A moment bootstrap for the depleted Kondo model on the honeycomb lattice at n = 4/3

Spin-½ electrons move on an infinite two-dimensional lattice with sites A and B in each cell. Each site i of kind B also has a localized spin ½, labelled i′. Each cell's bonds, with the far end's cell offset in brackets, are A–B, B–A(1,0), B–A(0,1). Each site has three bonds.

  H = −Σ_bonds t T_ij + Σ_sites J_K S_i·S_i′,

with T_ij = Σ_σ (c†_iσ c_jσ + h.c.), n_i = n_i↑ + n_i↓ and S_i the spin at i. Here t = 1; J_K = 0 on A; J_K = 1 on B. There are n = 4/3 electrons per site, or 8/3 per cell, and e is the ground-state energy per site. Which families of operators raise the lower bound on e most?

Bounds on e are rounded outwards (lower ones down, upper ones up). Gaps and percentages come from the rounded bounds.

For any operators O_a, the matrix ⟨O_a† O_b⟩ is positive semidefinite. The expectation values (moments) of a ground state averaged over the symmetries of H obey this. So the least energy of all symmetric moments that do, and that have the given density, is a lower bound, which a sum of squares certifies. Sites are named by position, so B10 is site B of cell (1,0). The equations of motion
  [c↑(A11), H] = −[c↑(B01) + c↑(B10) + c↑(B11)],
  [c↑(B00), H] = −[c↑(A00) + c↑(A01) + c↑(A10)] + 0.5(S(B00′)·σ c(B00))↑
suggest which O to try, with σ the Pauli matrices.

Positive density matrices on single bonds, kept throughout, give e ≥ −2.1357. At that optimum the amplitudes g = ⟨c†_i↑ c_j↑⟩ around the unprimed orbital of site A have Σg² = 3 × 0.3315² ≈ 0.330, above Pauli's limit ⟨n↑⟩(1 − ⟨n↑⟩) = 0.687 × 0.313 ≈ 0.215. Operators are taken from windows: those of radius 0 to 2, counted in bonds, around the sites A00 B00 A01 hold 3, 8 and 17 sites. Taking as O every c_i and c†_i in the largest window gives −1.6304. That optimum has Σg² = 3 × 0.226² ≈ 0.153. The orbital is empty, spin up, spin down or doubly occupied with probabilities 0.077, 0.2095, 0.2095 and 0.504, for which Cauchy–Schwarz allows 0.2095(√0.077 + √0.504)² ≈ 0.204. Adding b_iσ = (2n_i,−σ − 1)c_iσ and S_i′ c_i gives −1.4278. With windows of radius 0, 1 and 2 this bound is −2.0365, −1.4875 and −1.4278.

Upper bounds come from trial states. Uncorrelated sites, filled at random so as to minimize just the on-site terms, have energy −0.375. A Fermi sea among frozen local spins (a net spin of 0.06 per site) gives e ≤ −1.3161. Separate strips holding 5/6 of the bonds, in matrix-product states of bond dimension 50, give e ≤ −1.2427. A gap is the distance from a lower bound to −1.3161, relative to the energy −0.375 + 1.3161 = 0.9411 gained over the uncorrelated sites.

Each round now tries every remaining family and keeps the best. One-site operators fill the window of radius 2, and the others that of radius 1, which has 7 bonds. Here a pair i, j is a bond; a triple i, j, k is any three connected sites; l is two bonds from i; ñ_i = n_i − 1. Adjoints and all spin components are included, and an index may be primed. The 3-site ρ is the density matrix of the sites A00 B00 A01 and B00 A01 B01. A ground state also has ⟨[H, O]⟩ = 0, which is tried for number-conserving O of low degree whose equation needs no new moments. Trials above a size limit were skipped. Each entry is the rise of the rounded lower bound, in percent of the distance 0.1117 from −1.4278 to the upper bound, and 0 stands for anything under 0.05.
family | new moments at first | round 1 | round 2 | round 3 | round 4
{n_i, n_i², S_i S_i′, S_i, c†_i c_j} | 191 | 0 | 0 | 0 | 0
{c_i c_i, c_i c_j} | 43 | 0 | 0 | 0 | 0
ñ_i c_j | 102 | 0.1 | 0 | 0 | 0
S_i c_j | 226 | 7.0 | kept | kept | kept
c†_i c_j c_j | 102 | 0.2 | 0 | 0 | 0
S_i S_j | 64 | 0 | 0 | 0 | 0
ñ_i ñ_j | 9 | 0 | 0 | 0 | 0
{c†_i b_j, b†_i b_j} | 178 | 0 | 0 | 0 | 0
S_i b_j | 226 | 0.4 | 0 | 0 | 0
c†_i c_j c_k | 682 | 0 | 0 | not tried | not tried
c_i c_j c_k | 94 | 0 | 0 | 0 | 0
S_i c_l | 448 | 1.0 | 4.2 | kept | kept
3-site ρ | 358 | 0 | 0 | 0 | 0.1
⟨[H, O]⟩ = 0 | 0 | 1.3 | 0.6 | 0.4 | kept
Once S_i c_j is in, the gain from S_i c_l grows from 1.0% to 4.2%.

In the ladder each row adds to those above it. The last columns are some uncertified means at one optimum. Sums and limits use their unrounded values.
added | moments | largest matrix | seconds for this solve alone | lower bound | gap | S_i·S_i′ on B | T_ij | Σg² | its Cauchy–Schwarz limit
bonds only | 24 | 5 | <0.1 | −2.1357 | 87% | −0.293 | 1.326 | 0.330 | 0.214
c_i | 37 | 17 | <0.1 | −1.6304 | 33% | −0.554 | 0.902 | 0.153 | 0.204
{b_i, S_i′ c_i} | 95 | 41 | <0.1 | −1.4278 | 12% | −0.257 | 0.866 | 0.141 | 0.212
S_i c_j | 321 | 62 | 0.3 | −1.4200 | 11% | −0.216 | 0.875 | 0.143 | 0.212
S_i c_l | 978 | 96 | 2 | −1.4153 | 11% | −0.208 | 0.874 | 0.143 | 0.212
⟨[H, O]⟩ = 0 | 978 | 96 | 2 | −1.4148 | 10% | −0.207 | 0.874 | 0.143 | 0.213
3-site ρ | 1288 | 96 | 4 | −1.4147 | 10% | −0.207 | 0.874 | 0.143 | 0.213

From the bound −1.4147 after round 4, leaving out {b_i, S_i′ c_i} costs 0.0897; c_i costs 0.0665; S_i c_j costs 0.0102; S_i c_l costs 0.0046; ⟨[H, O]⟩ = 0 costs 0.0006; 3-site ρ costs 0.0001.

The gap 0.0986 of the best bound splits among the terms of H by the difference of their uncertified means:
term | coefficient per site | mean in the bound | in the best trial state | part of the gap
S_i·S_i′ on B | 0.5 | −0.2066 | −0.0356 | 0.086
T_ij | −1.5 | 0.8742 | 0.8656 | 0.013

Result: −1.4147 ≤ e ≤ −1.3161, a gap of 10%.